Rydberg blockade on a 10-site fragment of the face-centred cubic lattice, at detuning Δ = 0.5

Among 10 atoms, the blockaded pairs are 1–2, 1–3, 2–3, 3–5, 3–6, 3–7, 4–5, 4–8, 5–6, 5–8, 6–7, 6–8, 8–9, 8–10, 9–10. No such pair may be doubly excited. In units of half the Rabi frequency, H = −Σ σˣᵢ − Δk on the allowed configurations, where k counts excited atoms and Δ = 0.5. Bound the lowest energy E₀.

Bounds, including those on Hψ/ψ, ⟨k⟩ and the cliques' levels, are rounded outwards (lower ones down, upper ones up). Widths come from the printed bounds.

Keeping the blockade only inside the cliques {1,2}, {3,6,7}, {4,5}, {8,9,10} enlarges the space, which can only lower the energy. Each clique is then a superatom whose drive grows as √size, with lowest level −(0.5 + √(0.25 + 4×3))/2 = −2 and −(0.5 + √(0.25 + 4×2))/2 > −1.687, so E₀ ≥ −2×2 − 2×1.687 = −7.374.

Off-diagonal elements are ≤ 0, so E₀ ≥ min Hψ/ψ for any ψ > 0 (Barta). The N(k) configurations with k excitations leave at most F(k) atoms free to be excited. Take ψ = 0.74ᵏ. Then Hψ/ψ (last column) is lowest for an excited set that leaves the most free:
k | N | such a set | its free atoms | F | −k/0.74 − 0.5k − 0.74F ≥
0 | 1 | {} | {1…10} | 10 | −7.4
1 | 10 | {1} | {4…10} | 7 | −7.04
2 | 30 | {1,7} | {4,5,8,9,10} | 5 | −7.41
3 | 32 | {1,4,6} | {9,10} | 2 | −7.04
4 | 12 | {1,4,6,9} | {} | 0 | −7.41
So this ψ gives E₀ ≥ −7.41. From above, ψ = 0.8ᵏ weights the rows by N×0.64ᵏ ≈ 1, 6.40, 12.3, 8.39, 2.01. The unrounded weights give ⟨k⟩ ≥ 2.1334, so E₀ ≤ −(0.5 + 2/0.8)⟨k⟩ ≤ −6.40.

Now let ψ be any function of k. Barta gives E₀ ≥ −7.22 if every ratio r(k) = ψ(k+1)/ψ(k) has F(k)r(k) ≤ 7.22 − 0.5k − k/r(k−1). Rounding each down:
  r(0) = 7.22/10 → 0.722
  r(1) = (7.22 − 0.5 − 1/0.722)/7 → 0.762
  r(2) = (7.22 − 1 − 2/0.762)/5 → 0.719
  r(3) = (7.22 − 1.5 − 3/0.719)/2 → 0.773
and finally 7.22 − 2 − 4/0.773 ≈ 0.045 ≥ 0. This is a tridiagonal eigenproblem with squared off-diagonals (k+1)F(k) = 10, 14, 15, 8. Rayleigh's upper bound replaces F(k) by its mean (k+1)N(k+1)/N(k), giving 10, 2²×30/10 ≈ 12.0, 3²×32/30 ≈ 9.60, 4²×12/32 ≈ 6.00.

Or each excited atom brings its own factor:
atoms | neighbours | factor | true occupation ≈
1, 2, 9, 10 | 1: {2,3} | 0.8 | 0.28
4, 7 | 4: {5,8} | 0.8 | 0.39
5, 6 | 5: {3,4,6,8} | 0.8 | 0.15
3, 8 | 3: {1,2,5,6,7} | 0.33 | 0.02
Of the 85 configurations, none is worse than the first of these three:
  {3,8} excited, none free: −1 − 2/0.33 ≥ −7.061
  none excited, all free: −8×0.8 − 2×0.33 ≥ −7.060
  {1,7,8} excited, none free: −1.5 − 2/0.8 − 1/0.33 ≥ −7.031
So E₀ ≥ −7.061, against −7.41 with one factor.

Barta's and Rayleigh's bounds, each optimized separately, with parameters counted after symmetry and widths relative to the 4.6741 that driving provably gains below −2:
  ψ(k), from the two tridiagonal eigenvalues (4 parameters): [−7.2150, −6.4292], 17%
  a factor per excited atom (4 parameters): [−7.0280, −6.6615], 7.8%
  × a function of k (7 parameters): [−6.9072, −6.6634], 5.2%
  × a factor per free atom (9 parameters): [−6.7273, −6.6732], 1.2%
  × second-neighbour pair factors (14 parameters): [−6.7085, −6.6735], 0.75%
  eigenvector (all 85 configurations): [−6.6742, −6.6741]

Elsewhere ψ(k) gives [−2.17, −2.08] at Δ = −4, [−6.17, −5.47] at Δ = 0, [−11.21, −10.44] at Δ = 2 and [−80.40, −80.29] at Δ = 20. For large Δ the ends approach −4Δ − 8/Δ and −4Δ − 6.00/Δ.